Proving the ground-state spin of a seven-site cluster with eight bonds as the repulsion varies

The seven sites have one orbital each, and the eight bonds are 1–2–3–4–5–6, 2–6, 2–7 and 5–7. The Hamiltonian is H = −t Σ hᵢⱼ + U Σ nᵢ↑nᵢ↓ + V Σ (nᵢ − 1)(nⱼ − 1), where hᵢⱼ = Σσ (c†ᵢσ cⱼσ + h.c.) hops along a bond. Here t = 1 and V = 2 on the bonds, so energies are in units of t.

E(S) is the finite model's lowest energy with six electrons and total spin S. Which spin is lowest at each point of 6 ≤ U ≤ 16?

Lower bounds are rounded down, intervals where the spin is proved are rounded inwards, and those that contain a crossing outwards. Percentages come from the printed intervals.

The one-electron levels are −2.494, −1, −0.762, 0, 0.271, 1.687 and 2.298, so six free electrons close a shell below a gap of 0.762. Values on a grid prove nothing in between, but each E is a minimum of functions linear in U, and so is concave. It therefore lies above the chord through any two lower bounds, between their points, and below the straight line ⟨H(U)⟩ of any one trial state, whose slope is that state's number of doubly occupied sites. The lower bounds below come from verified Cholesky factorizations (the numbers of multiplets are 490 for S = 0 and 588 for S = 1; 1.8 s in all), and the lines from the lowest state at each point, rounded upwards.

U | E(0) ≥ | line above E(0) | E(1) ≥ | line above E(1) | other spins ≥
6 | −5.2383 | −8.7331 + 0.5825U | −5.1035 | −7.9685 + 0.4776U | −4.5462
7 | −4.7479 | −7.6403 + 0.4133U | −4.6874 | −7.2197 + 0.3618U | −4.2471
8 | −4.3906 | −6.8628 + 0.3091U | −4.3685 | −6.6131 + 0.2806U | −4.0058
8.6 | −4.2191 | −6.4909 + 0.2642U | −4.2118 | −6.3027 + 0.2432U | −3.8840
9 | −4.1185 | −6.2723 + 0.2394U | −4.1189 | −6.1147 + 0.2218U | −3.8110
9.2 | −4.0718 | −6.1705 + 0.2282U | −4.0755 | −6.0258 + 0.2121U | −3.7767
10 | −3.9052 | −5.8063 + 0.1902U | −3.9199 | −5.7014 + 0.1782U | −3.6528
12 | −3.5938 | −5.1202 + 0.1273U | −3.6269 | −5.0666 + 0.12U | −3.4159
13.5 | −3.4263 | −4.7487 + 0.098U | −3.4691 | −4.7131 + 0.0922U | −3.2867
16 | −3.2234 | −4.2983 + 0.0672U | −3.2791 | −4.2795 + 0.0626U | −3.1299

The lines above E(1) from U = 13.5 and 16 meet at U ≈ 14.6486, at a height of −3.3625. The nearest rival chord, under E(0), is at −3.3331 there and clears both ends too, so S = 1 on that whole interval. Between U = 8 and 8.6, the chord under E(1) minus the line −6.8628 + 0.3091U above E(0) goes from 0.0215 to −0.00726, which gives S = 0 from 8 up to 8.448. Between U = 12 and 10, the chord under E(0) minus the line −5.0666 + 0.12U above E(1) goes from 0.0328 to −0.0386, which gives S = 1 from 12 down to 11.09. The points were chosen one at a time, each near the middle of a long stretch that was still open. Using every interval's chords and the lines from its two ends, they decide this much:

point added | proved | share of the range left open
6 and 16 | S = 0 on (6, 6.33); S = 1 on (15.61, 16) | 93%
12 | S = 0 on (6, 6.4); S = 1 on (11.79, 13.19) and (14.19, 16) | 64%
8 | S = 0 on (6, 6.62) and (7.64, 8.17); S = 1 on (11.59, 13.19) and (14.19, 16) | 54%
10 | S = 0 on (6, 6.62) and (7.64, 8.25); S = 1 on (9.78, 10.63), (11.09, 13.19) and (14.19, 16) | 40%
9 | S = 0 on (6, 6.62) and (7.64, 8.36); S = 1 on (9.6, 10.63), (11.09, 13.19) and (14.19, 16) | 37%
7 | S = 0 on (6, 8.36); S = 1 on (9.6, 10.63), (11.09, 13.19) and (14.19, 16) | 27%
13.5 | S = 0 on (6, 8.36); S = 1 on (9.6, 10.63) and (11.09, 16) | 17%
8.6 | S = 0 on (6, 8.83); S = 1 on (9.6, 10.63) and (11.09, 16) | 12%
9.2 | S = 0 on (6, 8.83); S = 1 on (9, 10.63) and (11.09, 16) | 6.3%

The singlet and the triplet cross somewhere in 8.83 ≤ U ≤ 9.00. At U = 9 their lines' slopes are 0.2394 and 0.2218, so raising U favours the triplet.